Smearing bounds for an electron gas in two bands

Point charges Z fill space on a rigid background of charge density −3/(4πr_s³), with Coulomb forces, in Hartree units. We bound the ground-state energy per particle, ε, at r_s = 0.2, 2, 10 and 80.

Species | Fixed share | Z | Principal masses | Statistics
A | 0.2 | 1 | 1 | Fermi, two flavours
B | 0.8 | 1 | 5, 5, 10 | Fermi, two flavours

Bounds are rounded outwards (lower ones down, upper ones up) unless marked ≈, and each species' trial energy is rounded up. Gaps come from the printed numbers.

Following Lieb and Narnhofer, smear each charge over a radius R, with a share Q(y) of it within yR. By Newton's theorem that lowers the repulsion, and with the self-energies Z²α/R added the electrostatic energy is positive. Here α = (1 + ∫₀¹Q²/y² dy)/2. The background costs ZβR²/(2r_s³) more, with β = ∫₀¹y² dQ. The best R = r_s∛(Zα/β) bounds the potential energy by −cZ^(5/3)/r_s, where c = (3/2)∛(α²β).

(a) The density ∝ (1 + 4y³)(1 − y⁴) has Q = (35/48)y³ + (35/24)y⁶ − (5/16)y⁷ − (7/8)y¹⁰, so Q²/y² = (1225/2304)y⁴ + (1225/576)y⁷ − (175/384)y⁸ + (1225/576)y¹⁰ − (35/16)y¹¹ + (25/256)y¹² − (245/96)y¹⁴ + (35/64)y¹⁵ + (49/64)y¹⁸. Then 2α = 1 + 245/2304 + 1225/4608 − 175/3456 + 1225/6336 − 35/192 + 25/3328 − 49/288 + 35/1024 + 49/1216 = 93481787/75119616, and β = 7/16 + 35/32 − 35/144 − 35/48 = 161/288. So ∛(α/β) = 1.036 and c ≤ 0.9006.

(b) The density ∝ (1 + 2y)(1 − y²)/y² has Q = (6/7)y + (6/7)y² − (2/7)y³ − (3/7)y⁴, so Q²/y² = 36/49 + (72/49)y + (12/49)y² − (60/49)y³ − (32/49)y⁴ + (12/49)y⁵ + (9/49)y⁶. Then 2α = 1 + 36/49 + 36/49 + 4/49 − 15/49 − 32/245 + 2/49 + 9/343 = 3741/1715, and β = 2/7 + 3/7 − 6/35 − 2/7 = 9/35. So ∛(α/β) = 1.619 and c ≤ 1.0107.

(c) The density ∝ y³(1 + y)(1 − y⁴) has Q = (385/274)y⁶ + (165/137)y⁷ − (231/274)y¹⁰ − (105/137)y¹¹, so Q²/y² = (148225/75076)y¹⁰ + (63525/18769)y¹¹ + (27225/18769)y¹² − (88935/37538)y¹⁴ − (78540/18769)y¹⁵ − (34650/18769)y¹⁶ + (53361/75076)y¹⁸ + (24255/18769)y¹⁹ + (11025/18769)y²⁰. Then 2α = 1 + 13475/75076 + 21175/75076 + 27225/243997 − 5929/37538 − 19635/75076 − 34650/319073 + 53361/1426444 + 4851/75076 + 525/18769 = 370420897/315244124, and β = 1155/1096 + 385/411 − 385/548 − 1155/1781 = 27335/42744. So ∛(α/β) = 0.9721 and c ≤ 0.9066.

The uniform ball has α = β = 3/5 and c = 9/10, the best of these. Ideal Fermi seas, with the masses' geometric mean, bound the kinetic energy by (0.2 × 0.37789 + 0.8 × 0.15116)/r_s² ≈ 0.19651/r_s². From above, fermions take the best of a Fermi sea, a polarized one and a polarized determinant of Gaussians on a bcc lattice. The species are either mixed but independent, or apart in neutral domains, and the table has each one's energy per particle.

r_s | 0.2 | 2 | 10 | 80
ε ≥, (a) | 0.409 | −0.4012 | −0.08810 | −0.01123
ε ≥, (b) | −0.141 | −0.4563 | −0.09911 | −0.01261
ε ≥, (c) | 0.379 | −0.4042 | −0.08870 | −0.01131
ε ≥, uniform balls | 0.412 | −0.4009 | −0.08804 | −0.01122
A mixed | 8.108 (sea) | −0.0394 (sea) | −0.03128 (crystal) | −0.00561 (crystal)
B mixed | 1.675 (sea) | −0.2229 (crystal) | −0.06585 (crystal) | −0.00963 (crystal)
ε ≤, mixed | 2.962 | −0.1862 | −0.05893 | −0.00882
A apart | 25.333 (sea) | 0.0472 (sea) | −0.04255 (crystal) | −0.00909 (crystal)
B apart | 2.119 (sea) | −0.2329 (crystal) | −0.07021 (crystal) | −0.01034 (crystal)
ε ≤, apart | 6.762 | −0.1768 | −0.06467 | −0.01009
best gap/(0.9/r_s) | 57% | 48% | 26% | 10%

With each species in its own neutral domain, the kinetic bound becomes 0.36131/r_s², so ε ≥ 4.532 at r_s = 0.2. That exceeds the upper bound, so there they don't separate in that way.